The Hartree–Fock weight in 1,3,5-trioxane, from energy moments

1,3,5-Trioxane, C₃H₆O₃, has the SMILES C1OCOCO1, whose order numbers its heavy atoms. The conformer taken has these (x, y, z) in Å and their images under x → −x: C1 (1.15, 0.06, −0.67), O2 (0, 0.50, −1.35), O4 (−1.17, 0.50, 0.67), C5 (0, 0.06, 1.33), H on C1 (2.02, 0.49, −1.17), H on C1 (1.20, −1.05, −0.69), H on C5 (0, −1.05, 1.39), H on C5 (0, 0.49, 2.33). Ĥ is the Coulomb Hamiltonian of 6 electrons (42 more are frozen) in 10 orbitals: 14a′² 9a″² 15a′² of Hartree–Fock (RHF) in cc-pVDZ, and the span of their 7 most occupied MP2 natural virtuals. Its rounded integrals define a finite-basis problem, not the continuum one. Energies are in mEh, with totals counted from E(RHF) = −341.676 Eh. The Fock levels are 14a′ −471 (53% on O2), 9a″ −470, 15a′ −439 (29% on H), 16a′ 700, 10a″ 710 (23% on C5), 17a′ 731 (42% on C5), 11a″ 750, 18a′ 878, 12a″ 1033 and 19a′ 1037. Percentages are uncertified weights of orbitals on atoms (all H together) and, below, of vectors in excitations i → a of the RHF determinant (only the largest are listed).

ψ is the lowest of 2510 ¹A′ states (in Cs), with energy E₀. Bound w = |⟨Φ|ψ⟩|², for the RHF determinant Φ, from its Lanczos coefficients a_k (diagonal) and b_k, which encode its energy moments, and a sharp floor under the second level. Bounds are rounded outwards. Widths are taken from the printed bounds; other table entries, intermediate steps and diagnostics use unrounded values.

As exceptions, (V/D)², the share of the variance and the share of the slack come from the printed numbers.

The second ¹A′ level (56% 9a″ → 10a″), rounded down, is β = 744. A verified Cholesky factorization of Ĥ − β plus a rank-one term proves that only ψ lies below it (this step needs the whole matrix, and is not timed below). So w is Φ's whole weight below 744. These are the heaviest excitations in ψ, each with the norm V and mean energy D of its part of ĤΦ, and the first-order weight (V/D)² (all uncertified):
excitation | coupling V | energy D | (V/D)² | weight in ψ
14a′ 9a″ → 11a″ 18a′ | 60 | 1966 | 0.00093 | 0.00086
14a′ 15a′ → 18a′ 19a′ | 66 | 2304 | 0.00082 | 0.00086
9a″ 15a′ → 18a′ 12a″ | 65 | 2288 | 0.00081 | 0.00082
14a′ 9a″ → 10a″ 18a′ | 62 | 1935 | 0.0010 | 0.00075
14a′² → 18a′² | 54 | 2142 | 0.00064 | 0.00063

Their V² make up 28% of the variance, b₁² = 260.54². With a₁ = 0, Cantelli's inequality gives w ≥ 744²/(744² + 260.54²) ≈ 0.890. Next, a₂ = 2255.19, so the Ritz values are 1127.595 ∓ √(1127.595² + 260.54²) = −29.71 and 2284.90. As E₀ is below the first, averaging (Ĥ − 2284.90)² in Φ gives w ≤ (260.54² + 2284.90²)/2314.61² ≈ 0.9872 (Gauss). For the other side, the pivots of the Lanczos matrix minus β start from d₁ = −744, with d₂ = 2255.19 − 744 + 260.54²/744 = 1602.4. Closing the chain with a* = β + b₂²/d₂ = 744 + 464.70²/1602.4 = 878.8 makes β an eigenvalue, with the levels −33.1, 744 and 2423 (Gauss–Radau) and the lowest eigenvector (1, −0.1270, 0.0647). No spectrum with these moments has less weight below β (Chebyshev–Markov–Stieltjes), so w ≥ 1/(1 + 0.1270² + 0.0647²) ≈ 0.9800.

Repeating this for 7 steps (41 ms to find a_k and b_k), the lowest levels also enclose E₀ (Lehmann, Ritz). The last column uses the uncertified w = 0.98585:
k | a_k | b_k | d_k | a* | E₀ ≥ | E₀ ≤ | w ≥ | w ≤ | width/(1 − w)
1 | 0 | 261 | −744 | 653 | −91.3 | 0 | 0.890 | 1 | 7.8
2 | 2255 | 465 | 1602 | 879 | −33.1 | −29.7 | 0.9800 | 0.9872 | 0.51
3 | 3643 | 1256 | 2764 | 1315 | −30.86 | −30.48 | 0.98528 | 0.98629 | 0.071
4 | 3183 | 1737 | 1868 | 2359 | −30.71 | −30.60 | 0.98571 | 0.98606 | 0.025
5 | 4145 | 1940 | 1786 | 2852 | −30.681 | −30.648 | 0.98581 | 0.98595 | 0.0099
6 | 4264 | 1851 | 1412 | 3170 | −30.6748 | −30.6655 | 0.985835 | 0.985881 | 0.0033
7 | 4587 | 1690 | 1416 | 2762 | −30.6733 | −30.6710 | 0.985842 | 0.985856 | 0.00099

At k = 3, 56% of the slack is in the lower bound, whose spectrum puts 0.0017 at 744. The true second level has 4.0×10⁻⁷, and the heaviest excited levels have 0.0013 at 2068 (12% 14a′ 15a′ → 16a′ 19a′), 0.0011 at 2114 (15% 14a′ 9a″ → 11a″ 19a′) and 0.0038 at 2251 (9.8% 9a″ 15a′ → 18a′ 12a″), uncertified. Lowering β to 357 or 124 would leave w ≥ 0.9832 or 0.971. Knowing E₀ = −30.67 would give Eckart's w ≥ 744/774.67 ≈ 0.960, and Gordon's w ≤ 1/(1 + (30.67/260.54)²) ≈ 0.987, and then [0.98512, 0.98600] at k = 2, [0.98577, 0.98590] at k = 3 and [0.985831, 0.985861] at k = 4.